Four bosons in a double well, in one dimension

Four bosons (ħ = m = 1) move in the continuum on the whole line, in the potential v(x) = −4.5 exp(−(x + 1.5)²/0.5625) − 4 exp(−(x − 1.5)²/0.5625). They have the Gaussian repulsion w(r) = 0.5 exp(−4r²). E is the lowest level, and E′ the second level.

Bounds, including those on v, orbital energies and Onsager's cost, are rounded outwards (lower ones down, upper ones up). Gaps and the percentage recovered come from the printed numbers.

Cutting the line at ±5 with Neumann conditions can only lower E, and v ≥ −0.001 outside. With one, two, three or four particles out there, their repulsion dropped and the rest bounded as below, the energy is at least −7.890 − 0.001 = −7.891, −5.428 − 2 × 0.001 = −5.430, −2.836 − 3 × 0.001 = −2.839 or −4 × 0.001 = −0.004. So a lower bound for |x| < 5 holds on the whole line, up to −7.891.

Inside the cuts, orbitals 1 to 8 have energies of at least −2.836, −2.449, −0.445, −0.130, 0.170, 0.312, 0.967, 1.469. Dropping w gives E ≥ −4 × 2.836 = −11.344.

Onsager: w is positive definite, so the four particles with countercharges 1.8 and 0.6 at −1.5 and 1.5 have energy ≥ 0, self-terms included. In place of their repulsion, v gains 1.8w(|x + 1.5|) + 0.6w(|x − 1.5|), at a cost of ½(4 + 1.8² + 0.6²)w(0) + 1.08w(3) ≤ 1.901. The new levels inside the cuts give E ≥ −4 × 2.293 − 1.901 = −11.073, recovering 25% of w's effect (about 1.10).

A preliminary trial state gives E ≤ −10.23. Bazley's inequality w ≥ P[P(w + c)⁻¹P]⁻¹P − c holds for any projection P and shift c > 0. If P keeps the orbital products with energy under the cutoff −10.23 + 6c, all others stay at or above −10.23, and a finite matrix gives the bound. Projected singly, the pairs in the orbitals (1,1,1,1), even or odd under exchange, would trade means for harmonic means:
pair | number | ⟨w⟩ | 1/⟨1/(w + 0.3)⟩ − 0.3
(1,1) even | 6 | 0.251 | 0.188
First order is about −11.344 + 6 × 0.251 ≈ −9.838. The cutoff −8.43 keeps eight states and gives −10.406. The best trial state's main configurations in the first eight orbitals have these uncertified weights.
orbitals | energy | in that matrix's lowest state | in the best trial state (hard-wall orbitals)
(1,1,1,2) | −3 × 2.836 − 2.449 = −10.957 | 0.9082 | 0.9107
(1,1,2,2) | −2 × 2.836 − 2 × 2.449 = −10.570 | 0.0160 | 0.0456
(1,1,1,1) | −4 × 2.836 = −11.344 | 0.0757 | 0.0390
(1,1,2,5) | −2 × 2.836 − 2.449 + 0.170 = −7.951 | left out | 0.0015
(1,1,2,7) | −2 × 2.836 − 2.449 + 0.967 = −7.154 | left out | 0.0009
(1,1,2,4) | −2 × 2.836 − 2.449 − 0.130 = −8.251 | left out | 0.0004
(1,1,2,8) | −2 × 2.836 − 2.449 + 1.469 = −6.652 | left out | 0.0003
all others | – | 0.0001 | 0.0016

Rayleigh–Ritz with walls at ±5 gives upper bounds, and gaps are relative to w's effect, 1.10.
c | cutoff | Neumann states | lower | upper | gap | time
0.3 | −8.43 | 8 | −10.41 | −10.22 | 17% | 0.11 s
0.7 | −6.03 | 32 | −10.309 | −10.233 | 6.9% | 0.14 s
1 | −4.23 | 78 | −10.278 | −10.237 | 3.7% | 0.16 s
2 | 1.77 | 511 | −10.2510 | −10.2412 | 0.89% | 0.54 s
3 | 7.77 | 1492 | −10.2451 | −10.2420 | 0.28% | 3.7 s
So −10.2451 ≤ E ≤ −10.2420. Removing particles in turn leaves three particles in [−7.8873, −7.8860], costing 2.3547 to 2.3591, then two particles in [−5.42789, −5.42785], costing 2.45811 to 2.45945, then one particle in [−2.83584, −2.83583], costing 2.59201 to 2.59206.

The same method encloses the other states.
state | bound without w (inside the cuts) | main orbitals and weight | lower | upper | minus E
second level | −10.957 | (1,1,2,2), 95% | −10.0708 | −10.0685 | [0.1712, 0.1766]
third level | −10.570 | (1,1,1,1), 94% | −9.8867 | −9.8813 | [0.3553, 0.3638]

Other repulsions give:
w | E | E′ − E
0.05 exp(−4r²) | [−11.19388, −11.19361] | [0.31325, 0.31367]
0.125 exp(−4r²) | [−10.9739, −10.9723] | [0.20541, 0.20782]
0.25 exp(−4r²) | [−10.6369, −10.6325] | [0.0731, 0.0815]
0.75 exp(−4r²) | [−9.936, −9.918] | [0.102, 0.137]